Matching powers in a factorization for a three-term power-law potential in two dimensions

(a) A particle in two dimensions has H = −∇² + V with V = 9r² + 3r − 3/(2r) (ħ²/2m = 1). E₀ is its lowest energy with angular momentum ℓ = 1. Choose the factorization so as to cancel as much of V as possible. Does it give E₀ exactly?
(b) As in (a), with V = 9r² + 12r − 6/r.
(c) As in (a), with V = 9r² + 18r − 9/r.

Bounds are rounded outwards (lower ones down, upper ones up). Percentages come from the rounded numbers as printed.

(a) Writing ψ = re^(iθ)f(r) makes f a radial function in 4 dimensions, with ∇²f = f″ + 3f′/r and weight r³.

For real W(r), integrating ‖f′ + Wf‖² by parts gives H = A†A + U, with A = d/dr + W and U = V + div W − W², where div W = W′ + 3W/r (it is enough to treat f that vanish near r = 0). As A†A ≥ 0, E₀ ≥ inf U, and a number lies under U if the difference can be written with no negative term. Take W = ar + b, and cancel the coefficients in U of
  r²: 9 − a² = 0, take a = 3
  r: 3 − 2ab = 3 − 6b = 0, so b = 1/2

With W = 3r + 1/2,
  div W = 12 + 3/(2r) and W² = 9r² + 3r + 1/4
  U = 47/4
is constant. A annihilates χ = exp(−∫W), and χ = e^(−3r²/2 − r/2) has finite energy. So E₀ = 47/4 exactly.

For comparison: the state f = e^(−a²r²/2) has ⟨rⁿ⁺²⟩/⟨rⁿ⟩ = (n + 4)/(2a²) and ⟨r⟩ = 3√π/(4a), and kinetic energy 2a². So ⟨H⟩ = 2a² + 18/a² + 9√π/(4a) − 3√π·a/4, which has a minimum near a = 1.91, and a = 11/6 gives E₀ ≤ 121/18 + 648/121 + 27√π/22 − 11√π/8 < 11.8158. That is too high by 0.90% of the kinetic energy (7.29).

(b) Take W = ar + b, and cancel the coefficients in U of
  r²: 9 − a² = 0, take a = 3
  r: 12 − 2ab = 12 − 6b = 0, so b = 2

With W = 3r + 2,
  div W = 12 + 6/r and W² = 9r² + 12r + 4
  U = 8
is constant. A annihilates χ = exp(−∫W), and χ = e^(−3r²/2 − 2r) has finite energy. So E₀ = 8 exactly.

For comparison: take f = (1 + 5r)φ with φ = e^(−5r), so that f′/φ = −25r. Averaging over the normalized φ², ⟨rⁿ⁺¹⟩/⟨rⁿ⟩ = (n + 4)/10, so ⟨1/r⟩ = 10/3, ⟨r⟩ = 2/5, ⟨r²⟩ = 1/5, ⟨r³⟩ = 3/25 and ⟨r⁴⟩ = 21/250. Then
  norm = ⟨25r² + 10r + 1⟩ = 5 + 4 + 1 = 10
  kinetic = ⟨625r²⟩ = 125
  potential = ⟨225r⁴ + 390r³ + 129r² − 138r − 60 − 6/r⟩ = 189/10 + 234/5 + 129/5 − 276/5 − 60 − 20 = −437/10
and E₀ ≤ (125 − 437/10)/10 = 813/100 = 8.13. That is too high by 0.99% of the kinetic energy (13.1).

(c) Take W = ar + b, and cancel the coefficients in U of
  r²: 9 − a² = 0, take a = 3
  r: 18 − 2ab = 18 − 6b = 0, so b = 3

With W = 3r + 3,
  div W = 12 + 9/r and W² = 9r² + 18r + 9
  U = 3
is constant. A annihilates χ = exp(−∫W), and χ = e^(−3r²/2 − 3r) has finite energy. So E₀ = 3 exactly.

For comparison: take f = (1 + 4r)φ with φ = e^(−6r), so that f′/φ = −24r − 2. Averaging over the normalized φ², ⟨rⁿ⁺¹⟩/⟨rⁿ⟩ = (n + 4)/12, so ⟨1/r⟩ = 4, ⟨r⟩ = 1/3, ⟨r²⟩ = 5/36, ⟨r³⟩ = 5/72 and ⟨r⁴⟩ = 35/864. Then
  norm = ⟨16r² + 8r + 1⟩ = 20/9 + 8/3 + 1 = 53/9
  kinetic = ⟨576r² + 96r + 4⟩ = 80 + 32 + 4 = 116
  potential = ⟨144r⁴ + 360r³ + 153r² − 126r − 72 − 9/r⟩ = 35/6 + 25 + 85/4 − 42 − 72 − 36 = −1175/12
and E₀ ≤ (116 − 1175/12)/(53/9) = 651/212 < 3.0708. That is too high by 0.37% of the kinetic energy (18.9).